The magnetization curve of a spin-½ Heisenberg strip with four sites and one octagon per cell

Each cell n ∈ ℤ has spins aₙ, bₙ, cₙ and dₙ of length ½ (ħ = 1), and

H = H₀ − h Sᶻ_total, with H₀ = Σₙ [aₙ·bₙ + 0.5 (aₙ·dₙ + cₙ·bₙ₊₁ + dₙ·cₙ₊₁) + bₙ·aₙ₊₁].

Bound M, the ground state's Sᶻ per cell, for h ≥ 0.

Bounds on energies, M and h are rounded outwards (lower ones down, upper ones up). Widths come from the printed bounds.

Let e(h) be the ground-state energy per cell. At h = 1.8, the translates of

K = 0.5 a₁·b₁ + 0.5 a₂·b₂ + 0.5 a₁·d₁ + 0.5 c₁·b₂ + b₁·a₂ + 0.5 d₁·c₂ − 0.6 aᶻ₁ − 1.2 aᶻ₂ − 1.2 bᶻ₁ − 0.6 bᶻ₂ − 1.4 cᶻ₁ − 0.4 cᶻ₂ − 1.8 dᶻ₁

add up to H. The lowest sectors of K begin at −2.800 for total Sᶻ = ½ (35 states), −2.937 for 3/2 (21), −2.978 for 5/2 (7) and −2.725 for 7/2 (1). So e(1.8) ≥ −2.978.

Below, L ≤ e comes in the same way from clusters of up to ten spins, with the best added operator that cancels between translates. These are separate certificates, which are not printed, and L(1.8) = −2.94 improves on the bound from K. A matrix-product state with ⟨H₀⟩ ≤ ε and magnetization m (both rounded safely) gives e ≤ U = ε − hm, rounded up. Reversing all spins shows that M ≥ 0 for h > 0. A ground state at h is a trial state at h′, so (h′ − h)M ≤ U(h) − L(h′), and the best h′ on each side gives the last column. A cluster certificate proves M = 2 for h > 2.291.

h | ε | m | U | L | proved M
0 | −1.3701 | 0 | −1.3701 | −1.454 | within ±0.28
0.2 | −1.3573 | 0.0956 | −1.3764 | −1.457 | 0 to 0.47
0.4 | −1.2897 | 0.3152 | −1.4157 | −1.481 | 0 to 0.75
0.6 | −1.1248 | 0.6418 | −1.5098 | −1.564 | 0.14 to 1.07
0.8 | −0.8976 | 0.9695 | −1.6732 | −1.723 | 0.54 to 1.24
1 | −0.7697 | 1.1131 | −1.8828 | −1.939 | 0.79 to 1.31
1.2 | −0.6725 | 1.2018 | −2.1146 | −2.174 | 0.97 to 1.38
1.4 | −0.5708 | 1.2801 | −2.3629 | −2.416 | 1.06 to 1.45
1.6 | −0.4491 | 1.3612 | −2.627 | −2.667 | 1.14 to 1.54
1.8 | −0.2924 | 1.4532 | −2.9081 | −2.94 | 1.23 to 1.64
2 | −0.071 | 1.5694 | −3.2098 | −3.242 | 1.35 to 1.77
2.2 | 0.3133 | 1.7515 | −3.54 | −3.562 | 1.50 to 1.93
2.4 | 0.875 | 2 | −3.925 | −3.925 | 2

The trial magnetization rises at every step of this grid until it saturates.

At h = 1.2, the rows 0.8 and 1.8 give (−1.723 + 2.1146)/0.4 ≤ M ≤ (−2.1146 + 2.94)/0.6. That interval depends on the cluster (a run of sites in the order a₁, b₁, c₁, d₁, a₂, …) as follows. The row a₁…c₂ beats the −2.978 of K on the same cluster, because K has only simple weights and no other added operator.

best of up to three clusters of each length, by the sum of both L | L(0.8) | L(1.8) | M(1.2) | width, as a part of saturation | time
a₁…c₂ | −1.883 | −2.973 | 0.57 to 1.44 | 44% | 0.2 s
b₁…a₃ | −1.754 | −2.971 | 0.90 to 1.43 | 27% | 0.5 s
a₁…a₃ | −1.735 | −2.94 | 0.94 to 1.38 | 22% | 2 s
first table (up to 10 spins) | −1.723 | −2.94 | 0.97 to 1.38 | 21% | 8 s

The rounded table can't prove an exactly flat plateau, but it limits how wide one can be. A state of magnetization M has ⟨H₀⟩ ≥ L + hM for every row of the first table. To be a ground state it must lie at or below every trial energy, which is possible only between the fields listed here for chosen values of M.

M | ⟨H₀⟩ ≥ | lowest h | highest h
0 | −1.454 | 0 | (−1.1248 + 1.454)/0.6418 ≤ 0.52
1 | −0.923 | (−0.923 + 1.1248)/(1 − 0.6418) ≥ 0.56 | (−0.6725 + 0.923)/(1.2018 − 1) ≤ 1.25